An organic radical with 6 nuclei, in a field

An electron spin 1/2 has H = 90 Sᶻ + Σ A S·I (model values, MHz) with 1 × ¹H (I = 1/2, A = 40), 1 × ¹H (I = 1/2, A = 6) and 4 × ²H (I = 1, A = 5). Bound the lowest energy E at M = Sᶻ + Σ Iᶻ = −5/2, 1/2 and 7/2.

Bounds are rounded outwards (lower ones down, upper ones up), and the pieces' minima and the coefficients in Hψ/ψ are rounded down. Gains and percentages come from the printed bounds.

A star of bonds has no sign problem, so by Perron–Frobenius each group's total spin K is maximal in the lowest state, K = (1/2, 1/2, 4). Give each a piece A S·K + βSᶻ − μm, with m = Sᶻ + Kᶻ. These sum to H − μM if Σβ = 90 + 2μ, and then E ≥ μM + the sum of their minima. Their lower Breit–Rabi levels are −A/4 − μm − ½√(A²(K+½)² + 2Aβm + β²), or AK/2 ± β/2 − μm in the stretched states m = ±(K+½). With μ = 0, β = (71, 11, 8) gives E ≥ −50.747 − 7.765 − 15.830 = −74.342 at every M.

Barta's bound is E ≥ min Hψ/ψ for any ψ > 0, with the off-diagonal elements made negative. View a group as 2K qubits with n up, and take ψ = Π zⁿ. To the diagonal energy, flip-flops add −Σ|A|z(2K − n)/2 with the electron up, and −Σ|A|n/(2z) with it down.

M = −5/2. The basis state Sᶻ = −1/2, Kᶻ = (1/2, 1/2, −3) gives E ≤ −(90 + 40×1/2 + 6×1/2 − 5×3)/2 = −49. With μ = −3.4 the minima are:
  A = 40, β = 44, at m = 0: −10 − ½√(40² + 44²) ≥ −39.733
  A = 6, β = 6.2, at m = 0: −1.5 − ½√(6² + 6.2²) ≥ −5.814
  A = 5, β = 33, at m = −7/2: −1.25 − 11.9 − ½√(22.5² − 1155 + 33²) ≥ −23.642
So E ≥ −39.733 − 5.814 − 23.642 + 8.5 = −60.689. With z = (2.96, 2.36, 1.41), Hψ/ψ is at least:
  electron up, Σn = 2: −70.98 + 79.2n₁ + 10.08n₂ + 6.025n₃, least at (0, 0, 2): −58.93
  electron down, Σn = 3: −23.5 − 26.757n₁ − 4.272n₂ − 4.274n₃, least at (1, 0, 2): −58.805
So E ≥ −58.93 by Barta. Diagonalizing 8 states certifies [−54.8842, −54.8841], with ⟨Kᶻ⟩ ≈ (0.43, 0.07, −2.56).

M = 1/2. The basis state Sᶻ = −1/2, Kᶻ = (1/2, 1/2, 0) gives E ≤ −(90 + 40×1/2 + 6×1/2)/2 = −56.5. With μ = −2 the minima are:
  A = 40, β = 49, at m = 0: −10 − ½√(40² + 49²) ≥ −41.627
  A = 6, β = 7, at m = 0: −1.5 − ½√(6² + 7²) ≥ −6.110
  A = 5, β = 30, at m = 1/2: −1.25 + 1 − ½√(22.5² + 150 + 30²) ≥ −19.975
So E ≥ −41.627 − 6.110 − 19.975 − 1 = −68.712. With z = (3.2, 3.2, 3.7), Hψ/ψ is at least:
  electron up, Σn = 5: −124.1 + 84n₁ + 12.6n₂ + 11.75n₃, least at (0, 0, 5): −65.35
  electron down, Σn = 6: −23.5 − 26.25n₁ − 3.938n₂ − 3.176n₃, least at (1, 1, 4): −66.392
So E ≥ −66.392 by Barta. Diagonalizing 8 states certifies [−62.1200, −62.1199], with ⟨Kᶻ⟩ ≈ (0.44, 0.31, 0.19).

M = 7/2. The basis state Sᶻ = −1/2, Kᶻ = (1/2, 1/2, 3) gives E ≤ −(90 + 40×1/2 + 6×1/2 + 5×3)/2 = −64. With μ = −1 the minima are:
  A = 40, β = 65, at m = 0: −10 − ½√(40² + 65²) ≥ −48.161
  A = 6, β = 10, at m = 0: −1.5 − ½√(6² + 10²) ≥ −7.331
  A = 5, β = 13, at m = 5/2: −1.25 + 2.5 − ½√(22.5² + 325 + 13²) ≥ −14.564
So E ≥ −48.161 − 7.331 − 14.564 − 3.5 = −73.556. With z = (4.2, 10, 12), Hψ/ψ is at least:
  electron up, Σn = 8: −330.5 + 104n₁ + 33n₂ + 32.5n₃, least at (0, 0, 8): −70.5
  electron down, Σn = 9: −23.5 − 24.762n₁ − 3.3n₂ − 2.709n₃, least at (1, 1, 7): −70.525
So E ≥ −70.525 by Barta. Diagonalizing 7 states certifies [−68.4159, −68.4158], with ⟨Kᶻ⟩ ≈ (0.46, 0.46, 3.04).

Each bound's distance from the upper end of E's enclosure, relative to that end's gain below the basis state. The last two bounds optimize a log ψ that is quadratic in the n's:
M | gain | pieces | Barta | quadratic, lower | quadratic, upper
−5/2 | 5.8841 | 98.7% | 69% | −54.981 (1.6%) | −54.8792 (0.083%)
1/2 | 5.6199 | 117% | 76% | −62.200 (1.4%) | −62.1182 (0.030%)
7/2 | 4.4158 | 116% | 48% | −68.4159 (<0.01%) | −68.4158 (<0.01%)